A particle in a wavy disc with the harmonics 4, 5 and 6

A hard wall follows (ρ cos t, ρ sin t), with ρ = 1 + 0.05 cos 4t + 0.05 cos 5t − 0.02 cos 6t. Bound the lowest eigenvalue λ of the continuum −∇² inside.

Bounds, including those on the sums u and v, are rounded outwards (lower ones down, upper ones up). Percentages come from the printed bounds.

The area is 1.0027π, so Faber–Krahn gives λ ≥ 5.767. In polar coordinates, these two sums solve −∇²ψ = k²ψ exactly, for k = 2.4 and 2.48:

u = J₀(2.4r) + 0.96 J₄(2.4r) cos 4θ + 3.8 J₅(2.4r) cos 5θ − 7.6 J₆(2.4r) cos 6θ
v = J₀(2.48r) − 0.03 J₁(2.48r) cos θ + 0.03 J₂(2.48r) cos 2θ + 0.83 J₄(2.48r) cos 4θ + 3.1 J₅(2.48r) cos 5θ − 6.4 J₆(2.48r) cos 6θ

Along the part of the wall that symmetry doesn't repeat, with each term rounded to four decimals and left out if that gives zero:

t | r | u on the wall | v on the wall
0° | 1.080 | −0.0930 + 0.0798 + 0.0870 − 0.0392 = 0.0346 | −0.1328 − 0.0134 + 0.0140 + 0.0768 + 0.0820 − 0.0395 = −0.0129
15° | 1.038 | −0.0439 + 0.0350 + 0.0189 = 0.0100 | −0.0845 − 0.0138 + 0.0118 + 0.0337 + 0.0178 = −0.0350
30° | 0.952 | 0.0642 − 0.0261 − 0.0427 + 0.0194 = 0.0148 | 0.0234 − 0.0137 + 0.0064 − 0.0252 − 0.0404 + 0.0196 = −0.0299
45° | 0.915 | 0.1131 − 0.0454 − 0.0291 = 0.0386 | 0.0727 − 0.0116 − 0.0440 − 0.0276 = −0.0105
60° | 0.980 | 0.0277 − 0.0288 + 0.0282 − 0.0229 = 0.0042 | −0.0132 − 0.0077 − 0.0065 − 0.0278 + 0.0266 − 0.0231 = −0.0517
75° | 1.073 | −0.0854 + 0.0391 + 0.0818 = 0.0355 | −0.1253 − 0.0035 − 0.0121 + 0.0376 + 0.0771 = −0.0262
90° | 1.070 | −0.0816 + 0.0774 + 0.0372 = 0.0330 | −0.1216 − 0.0139 + 0.0745 + 0.0376 = −0.0234
105° | 0.977 | 0.0319 + 0.0285 − 0.0536 = 0.0068 | −0.0090 + 0.0040 − 0.0113 + 0.0275 − 0.0507 = −0.0395
120° | 0.930 | 0.0926 − 0.0241 − 0.0222 − 0.0170 = 0.0293 | 0.0521 + 0.0081 − 0.0062 − 0.0233 − 0.0210 − 0.0172 = −0.0075
135° | 0.985 | 0.0209 − 0.0587 + 0.0408 = 0.0030 | −0.0200 + 0.0108 − 0.0567 + 0.0386 = −0.0273
150° | 1.038 | −0.0444 − 0.0350 + 0.0633 + 0.0315 = 0.0154 | −0.0849 + 0.0124 + 0.0068 − 0.0338 + 0.0597 + 0.0318 = −0.0080
165° | 1.012 | −0.0125 + 0.0321 − 0.0169 = 0.0027 | −0.0533 + 0.0143 + 0.0116 + 0.0310 − 0.0159 = −0.0123
180° | 0.980 | 0.0277 + 0.0576 − 0.0563 − 0.0229 = 0.0061 | −0.0132 + 0.0154 + 0.0131 + 0.0557 − 0.0533 − 0.0231 = −0.0054

A fine grid with a bound on the second derivative proves u ≥ 0.0015 and v ≤ −0.0053 on the whole wall. As v(0) = 1, a nodal domain of v lies inside, so λ ≤ 2.48² = 6.1504. If u were negative somewhere inside, that nodal domain would have the level 2.4², and so by Faber–Krahn an area of at least 1.004π. The area 1.0027π is too small. So u is positive, and by Barta λ ≥ 2.4² = 5.76, which falls short of the first bound. Linear programs for the coefficients, which must leave a margin for the gaps in the grid, give:

highest order | lower | upper | gap/upper | time
0 | 4.88 | 6.93 | 30% | 0.2 s
1 | 4.93 | 6.79 | 27% | 0.4 s
2 | 5.05 | 6.69 | 25% | 0.4 s
4 | 5.28 | 6.48 | 19% | 0.5 s
7 | 5.78 | 6.07 | 4.8% | 0.7 s
11 | 5.885 | 5.966 | 1.4% | 1.0 s
17 | 5.910 | 5.940 | 0.51% | 1.5 s

The best lower bound, 5.910, beats Faber–Krahn by 2.5%.